Raising a lower bound with cutting planes, one fixed square at a time: 6 electrons in 6 orbitals of acetyl fluoride with its C2–O bond stretched to 3.05 Å

Acetyl fluoride (C₂H₃FO, SMILES CC(=O)F, with its heavy atoms numbered from the left), with its C2–O bond stretched from 1.18 to 3.05 Å. Its heavy atoms lie in the xy plane. Bond lengths in Å: C1–C2 1.48. We keep 6 electrons in 6 atom-centred combinations of RHF/6-31G orbitals, and freeze the other 26. They are 1 = sp(C1→C2), 2 = sp(C2→C1), 3 = sp(C2), 4 = pz(O), 5 = pz(C2), 6 = p(O).

Let a_p and b_p remove an up and a down electron from orbital p, and E_pq = a_p†a_q + b_p†b_q. Then H = Σ h_pq E_pq + ½ Σ (pq|rs) (E_pq E_rs − δ_qr E_ps) is defined by these rounded integrals, with h_pq = h_qp and (pq|rs) = (qp|rs) = (rs|pq). Any others are set to zero. That can drop small repulsion integrals, apart from their mean field, which we add to h. With that and the rounding, this H is only a model of the active space. Energies are in millihartree.
h11 = −1925, h22 = −2432, h33 = −2417, h44 = −2050, h55 = −2157, h66 = −2078, h12 = −507, h13 = −93, h16 = 5, h23 = −121, h26 = −3, h36 = 4, h45 = −1
(11|11) = 782, (11|22) = 500, (11|33) = 325, (11|44) = 133, (11|55) = 372, (11|66) = 136, (22|22) = 831, (22|33) = 546, (22|44) = 161, (22|55) = 606, (22|66) = 167, (33|33) = 678, (33|44) = 202, (33|55) = 546, (33|66) = 213, (44|44) = 801, (44|55) = 166, (44|66) = 721, (55|55) = 593, (55|66) = 173, (66|66) = 801
(12|12) = 14, (13|13) = 10, (15|15) = 2, (23|23) = 37, (25|25) = 64, (35|35) = 78, (46|46) = 40
(11|12) = 21, (11|13) = −49, (11|16) = 2, (11|23) = 27, (11|26) = −2, (22|12) = 28, (22|23) = 30, (22|26) = −5, (22|36) = 4, (33|12) = −6, (33|13) = 31, (33|23) = −12, (33|36) = 2, (44|13) = 8, (44|23) = −6, (44|26) = −2, (44|36) = 13, (44|45) = −3, (55|12) = 4, (55|13) = 12, (55|23) = 15, (55|26) = −2, (55|36) = 3, (66|13) = 8, (66|23) = −7, (66|26) = −2, (66|36) = 15, (66|45) = −2
(12|13) = −3, (12|23) = 7, (13|23) = −7, (15|35) = 4, (25|35) = 39

E₀ is the lowest energy of this finite-basis H for 6 electrons with total spin 0. ⟨H⟩ is linear in the moments γ_pq = ⟨E_pq⟩ and Γ(pq|rs) = ⟨E_pq E_rs⟩ − δ_qr γ_ps, the spin-free one- and two-electron reduced density matrices (RDMs). As H is real, we can take the state to be real, with γ_pq = γ_qp and Γ(pq|rs) = Γ(rs|pq) = Γ(qp|sr). Minimizing ⟨H⟩ over all values of the moments that meet a chosen set of necessary conditions is a semidefinite program, and gives a lower bound (the variational 2-RDM method, or bootstrap).

Our operators are the excitations E_pq, the triplet excitations M_pq = √6 b_p†a_q, the singlet pairs S_pq = b_q a_p + b_p a_q, the triplet pairs T_pq = √6 a_q a_p, the hole pairs S† and T†, and c_p = √2 a_p and c†. The square roots only clear fractions. Averaging a state over all directions of its spin leaves γ and Γ unchanged, so we always do so, for trial states too. Then γ and Γ determine the averages of our operators' products. Normal ordering gives
⟨E_pq†E_rs⟩ = δ_pr γ_qs + Γ(qp|rs)
⟨M_pq†M_rs⟩ = 3δ_pr γ_qs − Γ(qp|rs) − 2Γ(qs|rp)
⟨S_pq†S_rs⟩ = Γ(pr|qs) + Γ(ps|qr)

The N-representability conditions that we impose are:
- Sum rules, two for the number of electrons and one for the total spin: Σ γ_pp = 6, Σ_r Γ(pq|rr) = 5γ_pq and Σ_r Γ(pr|rq) = −γ_pq.
- Box bounds: 0 ≤ γ_pp ≤ 2, 0 ≤ Γ(pp|qq) ≤ 4, and any other γ is within ±1 and Γ within ±2.
- ⟨A†A⟩ ≥ 0 for each single operator A above.
- The square O†O has ⟨O†O⟩ ≥ 0 for every real combination O of the operators in a chosen basis, so that their moment matrix ⟨A†B⟩ is positive semidefinite. It has a block for each type of operator, and the constant 1 counts as type E. Complete blocks give the P (S, T), Q (S†, T†) and G (E, M) conditions.

This H is small enough to diagonalize, so we do that first. To make a trial state, we take the main kets of the exact lowest state, and optimize and round their amplitudes. This trial state, which we don't normalize, gives an upper bound. In its kets, pq creates the singlet pair a_p†b_q† + a_q†b_p†, and pp creates a_p†b_p†.
ψ = 20|12 36 45⟩ + 17|11 36 45⟩ + 17|22 36 45⟩ + 9|12 35 46⟩ + 8|11 35 46⟩ + 8|22 35 46⟩ − 7|16 33 45⟩ − 6|26 33 45⟩ − 3|15 33 46⟩ − 3|25 33 46⟩ − 2|12 45 66⟩ − 2|22 45 66⟩ − |11 45 66⟩ − |12 33 45⟩ + |14 25 36⟩
Its energy is U ≈ −9106.180. The orbitals hold 0.97, 0.97, 1.05, 1.00, 1.00 and 1.01 electrons. By the gap we mean U minus the lower bound, and by a gain or loss a rise or fall of the lower bound. We also solve with complete blocks beforehand, and use that bound and E₀ to judge our progress and decide when to stop.

We start with the operators that act only within orbitals {1, 2, 3, 5} or {4, 6}:
Complete blocks: c, c†
Block E: all but E14, E16, E24, E26, E34, E36, E41, E42, E43, E45, E54, E56, E61, E62, E63 and E65
Block M: all but M14, M16, M24, M26, M34, M36, M41, M42, M43, M45, M54, M56, M61, M62, M63 and M65
Block S: all but S14, S16, S24, S26, S34, S36, S45 and S56
Block S†: all but S14†, S16†, S24†, S26†, S34†, S36†, S45† and S56†
Block T: T12, T13, T15, T23, T25, T35, T46
Block T†: T12†, T13†, T15†, T23†, T25†, T35†, T46†
The bound is then −9306.4.

Instead of enlarging the basis, we now add cutting planes: single conditions ⟨O†O⟩ ≥ 0, in which O has up to 4 terms with fixed coefficients. The most violated cut on a few operators is the lowest eigenvector of their moment matrix at the minimizer. We also try 1 − θ times that matrix plus θ times the trial state's, which favours an O that nearly annihilates ψ. The eigenvectors are scaled and rounded to integers.

If the square averages to −v at the minimizer and to s in ψ, then moving the minimizer a fraction v/(v + s) of the way to ψ satisfies the cut. So its gain has the ceiling gap × v/(v + s). At each step we search all the operators, in the basis or not, for small sets that give a violated cut, and shortlist up to ten by cheap estimates that use ψ. We make their cuts for θ = 0, 0.5, 0.8 and 0.95, and discard any that the minimizer satisfies. We try the rest by solving again, and keep the best. Those that we show or work through are picked afterwards: the winner, and a random sample that favours cuts from the same set. Choices are made before rounding, and ties or very near ties are broken arbitrarily. Gains, losses and computed bounds follow from the rounded gaps, so a very small gain or loss shows as zero. Moments, matrix entries, weights and other diagnostics are each rounded from unrounded values, so they can disagree in the last digits, or show as zero when small. Numbers are computed in floating point unless they are called proved. Proved bounds are rounded outwards, and the windows between them come from the printed numbers. By the minimizer we mean the optimal moments, taken near their analytic centre if they aren't unique.

Step 1. The gap is 200.2. We try 16 cuts, and show 8.
The minimizer has Γ(36|66) = −2 (−0.09 in ψ; coefficient 30 in ⟨H⟩, counting every term with this moment). For A = M36 and B = M66,
⟨A†A⟩ = 3γ66 − 2Γ(33|66) − Γ(36|63) = 0.57
⟨A†B⟩ = −3Γ(36|66) = 6, ⟨B†B⟩ = 3γ66 − 3Γ(66|66) = 2.74
In ψ, these entries are 0.44; 0.28, 2.98.
θ | O | ⟨O†O⟩ | in ψ | ceiling | gain
0 | A − B | −8.7 | 2.9 | 150 | 35.5
0.5 | 2A − B | −19 | 3.6 | 168 | 37.8
0.95 | 4A − B | −36 | 7.8 | 165 | 32.7
0.8 | 2 E11 − 2 E66 − E36 − E63 | −31 | 4.4 | 175 | 21.4
0.95 | 4 E66 − 3 E11 + E63 | −28 | 5.7 | 166 | 25.0
0.95 | 2 E66 + E63 | −5.8 | 4.7 | 111 | 18.8
0 | 3 M16 − 2 M11 + 2 M13 | −136 | 23 | 171 | 11.8
0 | S36 + S66 | −6.4 | 1.2 | 169 | 38.4
We keep the square of S36 + S66.

The dual solution is a certificate: it writes ⟨H⟩ as the bound plus nonnegative terms, such as weighted squares. A term's slack is its value in ψ, so the slacks add up to the gap and show where the bound, or ψ, falls short. In a tight certificate, an operator's square can therefore have a large weight only if the operator nearly annihilates ψ. A certificate's split into squares isn't unique, so squares that we quote in different places can come from different splits.

Step 2. The gap is 161.8. We try 19 cuts, and show 9.
Slack in each block or other part of the certificate, leaving out any that rounds to zero: box bounds 109, single operators 2, E 5, M 4, S 3, cuts 8, S† 2, c 7, c† 22.
Terms with most slack, taking at most one from each block: 22(2 + Γ(36|44)) has 41; the square of c6† − 0.94 c3† + 0.34 c2† + 0.24 c1† with weight 12 has 22; 6.0(2 − Γ(22|26)) has 12.
The minimizer has Γ(44|45) = 2 (0.00 in ψ; coefficient −6 in ⟨H⟩). For A = S44 and B = S45,
⟨A†A⟩ = 2Γ(44|44) = 0.25
⟨A†B⟩ = 2Γ(44|45) = 4, ⟨B†B⟩ = Γ(44|55) + Γ(45|54) = 1.68
In ψ, these entries are 0; 0, 1.57.
θ | O | ⟨O†O⟩ | in ψ | ceiling | gain
0 | A − B | −6.1 | 1.6 | 128 | 9.1
0.5 | 2A − B | −13 | 1.6 | 144 | 9.8
0.95 | 6A − B | −37 | 1.6 | 155 | 6.3
0.8 | 2 E11 − 2 E44 − E36 | −12 | 3.1 | 129 | 14.3
0.95 | 5 E44 − 4 E11 + E36 + E63 | −58 | 10 | 138 | 17.4
0.95 | 2 E22 − 2 E33 − E26 − E62 | −29 | 3.4 | 145 | 14.7
0 | E22 − E33 − E62 | −6.9 | 1.1 | 140 | 13.8
0 | M22 + M62 | −8.9 | 3.1 | 120 | 8.9
0.95 | 2 S26 − S22 | −13 | 2.9 | 132 | 9.7
We keep the square of 5 E44 − 4 E11 + E36 + E63.

Step 3. The gap is 144.4. We try 15 cuts, and show 5.
The minimizer has Γ(26|33) = −2 (0.01 in ψ; coefficient 0 in ⟨H⟩) and Γ(22|26) = 2 (0.00 in ψ; coefficient −10 in ⟨H⟩). For A = E22, B = E26, C = E33 and D = E62,
⟨A†A⟩ = γ22 + Γ(22|22) = 1.39
⟨A†B⟩ = γ26 + Γ(22|26) = 2.23, ⟨B†B⟩ = γ66 + Γ(26|62) = 0.56
⟨A†C⟩ = Γ(22|33) = 1.13, ⟨B†C⟩ = Γ(26|33) = −2, ⟨C†C⟩ = γ33 + Γ(33|33) = 1.49
⟨A†D⟩ = Γ(22|26) = 2, ⟨B†D⟩ = Γ(26|26) = −0.02, ⟨C†D⟩ = Γ(26|33) = −2, ⟨D†D⟩ = γ22 + Γ(26|62) = 0.53
In ψ, these entries are 1.37; 0.01, 0.56; 0.99, 0.01, 1.17; 0, 0, 0.01, 0.52.
θ | O | ⟨O†O⟩ | in ψ | ceiling | gain
0 | A − B − C − D | −15 | 1.7 | 130 | 14.7
0.95 | 2A − 2C − B − D | −29 | 3.4 | 129 | 14.6
0.8 | M22 + M26 + M62 | −18 | 4.6 | 115 | 8.9
0 | M22 + M62 | −8.8 | 3.1 | 107 | 8.8
0.5 | S22 − S26 | −6.7 | 1.3 | 121 | 10.0
We keep the square of E22 − E26 − E33 − E62. To see why E33 and E22 go together, note that E33|12 36 45⟩ = E22|12 36 45⟩. So this ket of ψ is annihilated by E33 − E22. Its square averages to 0.58 in ψ, against 1.2 for E33 alone.

Step 4. The gap is 129.7. We try 16 cuts, and show 6.
The minimizer has Γ(44|45) = 2 (0.00 in ψ; coefficient −6 in ⟨H⟩). For A = S44 and B = S45,
⟨A†A⟩ = 2Γ(44|44) = 0.46
⟨A†B⟩ = 2Γ(44|45) = 4, ⟨B†B⟩ = Γ(44|55) + Γ(45|54) = 1.61
In ψ, these entries are 0; 0, 1.57.
θ | O | ⟨O†O⟩ | in ψ | ceiling | gain
0 | A − B | −5.9 | 1.6 | 102 | 8.9
0.5 | 3A − 2B | −37 | 6.3 | 111 | 9.2
0.8 | 2A − B | −13 | 1.6 | 115 | 9.1
0.95 | 6A − B | −30 | 1.6 | 123 | 3.0
0.8 | 2 M36 + M33 | −32 | 3.5 | 117 | 5.6
0 | S11† + S16† | −7.0 | 1.4 | 108 | 6.9
We keep the square of 3 S44 − 2 S45.

Step 5. The gap is 120.5. We try 15 cuts, and show 5.
Terms with most slack: the square of c3† − 0.95 c6† − 0.23 c2† − 0.15 c1† with weight 18 has 31; 12(2 + Γ(36|44)) has 24.
The minimizer has Γ(36|44) = −2 (−0.12 in ψ; coefficient 26 in ⟨H⟩). For A = E44, B = E36 and C = E63,
⟨A†A⟩ = γ44 + Γ(44|44) = 1.405
⟨A†B⟩ = Γ(36|44) = −2, ⟨B†B⟩ = γ66 + Γ(36|63) = 1.56
⟨A†C⟩ = Γ(36|44) = −2, ⟨B†C⟩ = Γ(36|36) = 0.00, ⟨C†C⟩ = γ33 + Γ(36|63) = 1.78
In ψ, these entries are 1; −0.12, 1.48; −0.12, 0.00, 1.53.
θ | O | ⟨O†O⟩ | in ψ | ceiling | gain
0 | 3A + 2B + 2C | −22 | 18 | 66 | 12.4
0.5 | 2A + B + C | −7.0 | 6.1 | 64 | 11.0
0.5 | 2 E33 − 2 E44 − E36 − E63 | −24 | 3.0 | 107 | 6.6
0.8 | S11 + S16 | −6.8 | 1.3 | 101 | 6.8
0.95 | 2 S16† + S11† | −14 | 3.0 | 99 | 6.8
We keep the square of 3 E44 + 2 E36 + 2 E63.

Step 6. The gap is 108.1. We try 11 cuts, and show 4.
The minimizer has Γ(11|16) = −2 (0.00 in ψ; coefficient 4 in ⟨H⟩). For A = M11 and B = M16,
⟨A†A⟩ = 3γ11 − 3Γ(11|11) = 1.79
⟨A†B⟩ = 3γ16 − 3Γ(11|16) = 6.31, ⟨B†B⟩ = 3γ66 − 2Γ(11|66) − Γ(16|61) = 1.41
In ψ, these entries are 1.71; 0.01, 1.52.
θ | O | ⟨O†O⟩ | in ψ | ceiling | gain
0 | A − B | −9.4 | 3.2 | 81 | 6.3
0.8 | 2 M36 + M33 | −24 | 3.5 | 94 | 4.0
0.95 | 2 S16 + S11 | −13 | 2.9 | 88 | 6.7
0 | S11† + S16† | −6.9 | 1.4 | 90 | 6.9
We keep the square of S11† + S16†.

Step 7. The gap is 101.2. We try 18 cuts, and show 5.
The minimizer has Γ(36|55) = −2 (−0.12 in ψ; coefficient 6 in ⟨H⟩) and Γ(22|36) = −2 (−0.13 in ψ; coefficient 8 in ⟨H⟩). For A = E22, B = E36, C = E55 and D = E63,
⟨A†A⟩ = γ22 + Γ(22|22) = 1.40
⟨A†B⟩ = Γ(22|36) = −2, ⟨B†B⟩ = γ66 + Γ(36|63) = 1.46
⟨A†C⟩ = Γ(22|55) = 0.663, ⟨B†C⟩ = Γ(36|55) = −2, ⟨C†C⟩ = γ55 + Γ(55|55) = 0.713
⟨A†D⟩ = Γ(22|36) = −2, ⟨B†D⟩ = Γ(36|36) = 0.01, ⟨C†D⟩ = Γ(36|55) = −2, ⟨D†D⟩ = γ33 + Γ(36|63) = 1.78
In ψ, these entries are 1.373; −0.13, 1.48; 0.967, −0.12, 1; −0.13, 0.00, −0.12, 1.53.
θ | O | ⟨O†O⟩ | in ψ | ceiling | gain
0 | A + B + C + D | −9.3 | 6.3 | 60 | 4.6
0.5 | 2B + 2C + 2D + A | −28 | 18 | 62 | 3.5
0.8 | 5C − 3A + B + D | −2.2 | 11 | 16.9 | 0.2
0 | 2 M22 + 2 M62 + M26 | −55 | 14 | 81 | 3.1
0.8 | 2 M36 + M33 | −24 | 3.5 | 88 | 4.0
We keep the square of E22 + E36 + E55 + E63.

Step 8. The gap is 96.6. We try 14 cuts, and show 3.
The minimizer has Γ(22|26) = 2 (0.00 in ψ; coefficient −10 in ⟨H⟩) and Γ(22|36) = −2 (−0.13 in ψ; coefficient 8 in ⟨H⟩). For A = E22, B = E26 and C = E63,
⟨A†A⟩ = γ22 + Γ(22|22) = 1.41
⟨A†B⟩ = γ26 + Γ(22|26) = 2.23, ⟨B†B⟩ = γ66 + Γ(26|62) = 0.53
⟨A†C⟩ = Γ(22|36) = −2, ⟨B†C⟩ = Γ(26|36) = −0.01, ⟨C†C⟩ = γ33 + Γ(36|63) = 1.80
In ψ, these entries are 1.37; 0.01, 0.56; −0.13, 0, 1.53.
θ | O | ⟨O†O⟩ | in ψ | ceiling | gain
0 | 2A − 2B + C | −16 | 8.7 | 63 | 4.1
0.8 | 2B − A | −5.4 | 3.6 | 58 | 2.7
0.5 | 2 E22 − 2 E26 − E62 + E63 | −23 | 9.4 | 69 | 3.9
We keep the square of 2 E22 − 2 E26 + E63.

Step 9. The gap is 92.5. We try 13 cuts, and show 6.
Slack by part: box bounds 10, single operators 1, E 7, cuts 33, M 8, S 3, S† 2, c 8, c† 21.
The minimizer has Γ(45|66) = 2 (0.00 in ψ; coefficient −4 in ⟨H⟩). For A = E66, B = E45 and C = E54,
⟨A†A⟩ = γ66 + Γ(66|66) = 1.11
⟨A†B⟩ = Γ(45|66) = 2, ⟨B†B⟩ = γ55 + Γ(45|54) = 1.46
⟨A†C⟩ = Γ(45|66) = 2, ⟨B†C⟩ = Γ(45|45) = 0.00, ⟨C†C⟩ = γ44 + Γ(45|54) = 1.87
In ψ, these entries are 1.02; 0, 1.57; 0, 0, 1.57.
θ | O | ⟨O†O⟩ | in ψ | ceiling | gain
0 | 3A − 2B − 2C | −25 | 22 | 49 | 4.1
0.5 | 2A − B − C | −8.2 | 7.2 | 49 | 4.1
0.5 | 2 E66 − E45 − E54 + E63 | −12 | 7.9 | 56 | 4.2
0.5 | 2 E66 − E45 + E63 | −5.9 | 6.3 | 45 | 3.8
0 | 2 M36 − M66 | −3.3 | 3.6 | 44 | 4.7
0.5 | 2 M56 + M46 + M53 | −20 | 5.6 | 72 | 0.0
We keep the square of 2 M36 − M66.

Step 10. The gap is 87.8. We try 12 cuts, and show 5.
Terms with most slack: the square of c3† − 0.86 c6† − 0.18 c2† − 0.1 c1† with weight 13 has 21; the square of E44 + 0.67 E36 + 0.67 E63 with weight 6.4 has 13.
The minimizer has Γ(45|66) = 2 (0.00 in ψ; coefficient −4 in ⟨H⟩). For A = E66, B = E45 and C = E54,
⟨A†A⟩ = γ66 + Γ(66|66) = 1.08
⟨A†B⟩ = Γ(45|66) = 2, ⟨B†B⟩ = γ55 + Γ(45|54) = 1.11
⟨A†C⟩ = Γ(45|66) = 2, ⟨B†C⟩ = Γ(45|45) = 0.00, ⟨C†C⟩ = γ44 + Γ(45|54) = 1.61
In ψ, these entries are 1.02; 0, 1.57; 0, 0, 1.57.
θ | O | ⟨O†O⟩ | in ψ | ceiling | gain
0 | 3A − 2B − 2C | −27 | 22 | 48 | 4.4
0.5 | 2A − B − C | −9.0 | 7.2 | 49 | 4.4
0.5 | E45 − E66 | −1.8 | 2.6 | 36 | 3.3
0 | E54 − E66 | −1.3 | 2.6 | 29.3 | 2.4
0.5 | S33 + S36 | −3.4 | 1.7 | 59 | 2.8
We keep the square of 3 E66 − 2 E45 − 2 E54.

Step 11. The gap is 83.4. We try 20 cuts, and show 5.
The minimizer has Γ(33|36) = −1.30 (−0.03 in ψ; coefficient 4 in ⟨H⟩). For A = M33 and B = M63,
⟨A†A⟩ = 3γ33 − 3Γ(33|33) = 2.20
⟨A†B⟩ = −3Γ(33|36) = 3.89, ⟨B†B⟩ = 3γ33 − 2Γ(33|66) − Γ(36|63) = 1.41
In ψ, these entries are 2.80; 0.08, 0.59.
θ | O | ⟨O†O⟩ | in ψ | ceiling | gain
0 | A − B | −4.2 | 3.2 | 47 | 2.7
0.5 | 2B − A | −7.7 | 4.8 | 51 | 2.4
0 | 3 E22 + 3 E36 + 2 E33 + 2 E63 | −43 | 42 | 42 | 1.5
0.5 | 3 E33 + 2 E36 − 2 E55 + E63 | −21 | 8.9 | 59 | 1.8
0 | 3 S66† − 2 S36† | −3.0 | 5.2 | 31 | 0.5
We keep the square of M33 − M63.

Steps 12 and 13, showing only what we keep:
step | gap | θ | O | ⟨O†O⟩ | in ψ | ceiling | gain
12 | 80.7 | 0 | 3 E22 + 2 E36 + 2 E63 | −23 | 21 | 42 | 0.9
13 | 79.8 | 0.8 | 5 S33† − S36† | −3.7 | 0.23 | 75 | 0.7

With 13 cuts, the bound is −9185.3 and the gap is 79.1. We stop here, because our limited search finds no candidate that gains much, though a wider one might. These are the cuts' weights in the final certificate, and what each is now worth:
step | gain when added | weight now | loss if removed now
1 | 38.4 | 0 | 0.0
2 | 17.4 | 0.038 | 0.1
3 | 14.7 | 1.0 | 9.8
4 | 9.2 | 0.25 | 8.8
5 | 12.4 | 1.0 | 13.4
6 | 6.9 | 1.0 | 7.0
7 | 4.6 | 1.3 | 2.7
8 | 4.1 | 0.25 | 3.3
9 | 4.7 | 2.4 | 4.0
10 | 4.4 | 0.17 | 4.5
11 | 2.7 | 1.8 | 3.3
12 | 0.9 | 0.042 | 1.0
13 | 0.7 | 0.37 | 0.7
Putting the cuts' terms into the basis instead (12 more operators), so that the solver can choose the coefficients, leaves a gap of 18.84.

For comparison, we can always take the most violated cut that we find, with θ = 0. To offset the factors √6, we divide the violations in blocks M, T and T† by 3 before comparing them. That gives these cuts and gaps: 2 S33† − 2 S36† − S23† → 196.4; 2 S16† + S11† − S13† → 188.0; E22 − E26 − E33 − E62 → 175.2; 2 S26 + 2 S66 − S22 + S36 → 175.2; S22 − S26 + S36 + S66 → 169.7; S22 − S36 − S66 → 165.1; S22 + S26 + S36 + S66 → 141.0; S44 − S45 → 132.0; E11 − E36 − E44 − E63 → 120.1; 2 S16 + S11 + S13 → 115.2. After as many cuts, the search above had 83.4.

Completing every block, which gives all of P, Q and G, would leave a gap of 14.66. Adding the T1 and T2 conditions as well, ⟨O†O + OO†⟩ ≥ 0 for every cubic O, would leave 5.24.

The sum-of-squares certificate for the conditions that we chose, rounded to rational numbers and verified in exact arithmetic, proves E₀ ≥ −9185.4.

With the trial state, we have proved −9185.4 ≤ E₀ ≤ −9106.1, a window of 79.3. Our earlier diagonalization gave E₀ ≈ −9110.8, so the lower bound is off by 74.6 and the upper by 4.7.